Bosons with density-assisted hopping on the chain at filling 1/2

Each site of the infinite chain holds any number of bosons, n = b†b. A site has 2 neighbours.
H = −Σ_⟨ij⟩ K_ij + Σ u_i, with K_ij = b_i†b_j + 0.2b_i†(n_i + n_j)b_j + h.c. and u = (3/2)n(n − 1).
Bound e, the lowest energy per site at mean density ⟨n⟩ = 1/2.

Bounds and percentage ranges are rounded outwards (lower ends down, upper ends up). Gaps and other percentages come from the printed numbers.

Anderson's bound writes H as a sum of overlapping cluster Hamiltonians h, each at least its lowest level. A chemical potential handles the density: replacing u by v = u + 2n shifts e by 1. Each h conserves N = Σ n, so small N can be diagonalized (levels at or near the minimum are rounded down, to certified floors). For the tail of large N, h is bounded by a sum of one-site floors, since K_ij ≤ κ_i + κ_j with κ = 0.8n + 0.4n².
A bond has h = −K₁₂ + ½(v₁ + v₂). On |1, 1⟩, |2, 0⟩ (symmetrized) it is [2, −2.4; −2.4, 7/2]. For N = 0…2 the lowest levels are 0, −0.00001, 0.2355. For whole n the floor is 0.35n² − 0.55n ≥ 0.6n − 0.9 on each end, so h ≥ 0.6N − 1.8, which is at least 0 from N = 3 on. So e ≥ −1 − 0.00001 ≥ −1.0001.

For the star of bonds around a site, let h be 0.51u + 0.87n at the centre, plus the mean of 0.49u + 0.85n − K over its 2 neighbours. For N = 0…5 the lowest levels are 0, −0.09379, −0.0927, 0.0269, 0.2904, 0.6984. For whole n the floor is 0.365n² − 0.695n ≥ 0.3n − 0.63 on the centre and 0.1675n² − 0.3425n ≥ 0.3n − 0.615 on each of 2 tips, so h ≥ 0.3N − 1.86, which is at least −0.06 from N = 6 on. The stars add up to H with u replaced by u + 1.72n, so e ≥ −0.86 − 0.09379 ≥ −0.9538.

Trial states bound e from above. The best Gutzwiller product of one-site states that was found has probabilities P(0), P(1), … ≈ 0.564, 0.376, 0.056, 0.004, <0.001, … with |⟨b⟩| = 0.69. From its unrounded amplitudes, on-site energy 0.20283 and hopping −1.10147 give e ≤ −0.8986. Products of clusters of 2 sites, holding 1/2 of the bonds, give −0.9029. Matrix-product states of bond dimension 2, 4, 8 and 12 give −0.9186, −0.9211, −0.9214 and −0.9214.

In the table, a cluster's bonds first have equal weights within a class, each with its share of its ends. Then each u, n and bond gets its own weight. The chemical potential is optimized for every entry. Sectors up to the listed N are certified one by one, on symmetric states, which hold the lowest level by Perron–Frobenius. An asterisk means that the tail's floor is reached, so a higher N could do better. Gaps from the reweighted bounds to −0.9214 are relative to T = 1.07, the size of the hopping energy in the matrix-product state.
clusters | sites | N ≤ | states in the largest sector | e ≥ (equal) | e ≥ (reweighted) | gap | seconds
bonds | 2 | 24 | 13 | −1.0001 | −1.0001 | 7.4% | 0.09
stars | 3 | 5 | 12 | −0.9534 | −0.9533 | 3.0% | 0.08
4 consecutive sites | 4 | 8 | 85 | −0.9512 | −0.9500 | 2.7% | 0.1
5 consecutive sites | 5 | 11 | 693 | −0.9384 | −0.9370 | 1.5% | 0.6
6 consecutive sites | 6 | 18 | 16852 | −0.9384 | −0.9355 | 1.3% | 4
7 consecutive sites | 7 | 21 | 148148 | −0.9329 | −0.9304 | 0.84% | 56
8 consecutive sites | 8 | 17 | 173052 | −0.9331 | −0.9299* | 0.79% | 69
9 consecutive sites | 9 | 13 | 101850 | −0.9728* | −0.9618* | 3.8% | 20

For the 8 consecutive sites, leaving the weights of n, of u or of the bonds unoptimized gives −0.9318, −0.9330 or −0.9323. With all weights free, also making equivalent sites agree on every P(n) up to n = 4 gives −0.9297. Thus −0.9297 ≤ e ≤ −0.9214, and the Gutzwiller bound is too high by 2.1% to 3.0% of T.

With the hopping scaled by s, using reweighted 5 consecutive sites:
s | e ≥ | Gutzwiller e ≤ | its largest |⟨b⟩|
1/4 | −0.1934 | −0.1579 | 0.60
1/2 | −0.4243 | −0.3761 | 0.66
3/4 | −0.6752 | −0.6288 | 0.68
5/4 | −1.2054 | −1.1779 | 0.70
As e is concave in s, the true hopping energy at s = 1 is at least (−1.2054 + 0.9214)/0.25 = −1.136 and at most (−0.9214 + 0.4243)/0.5 = −0.9942.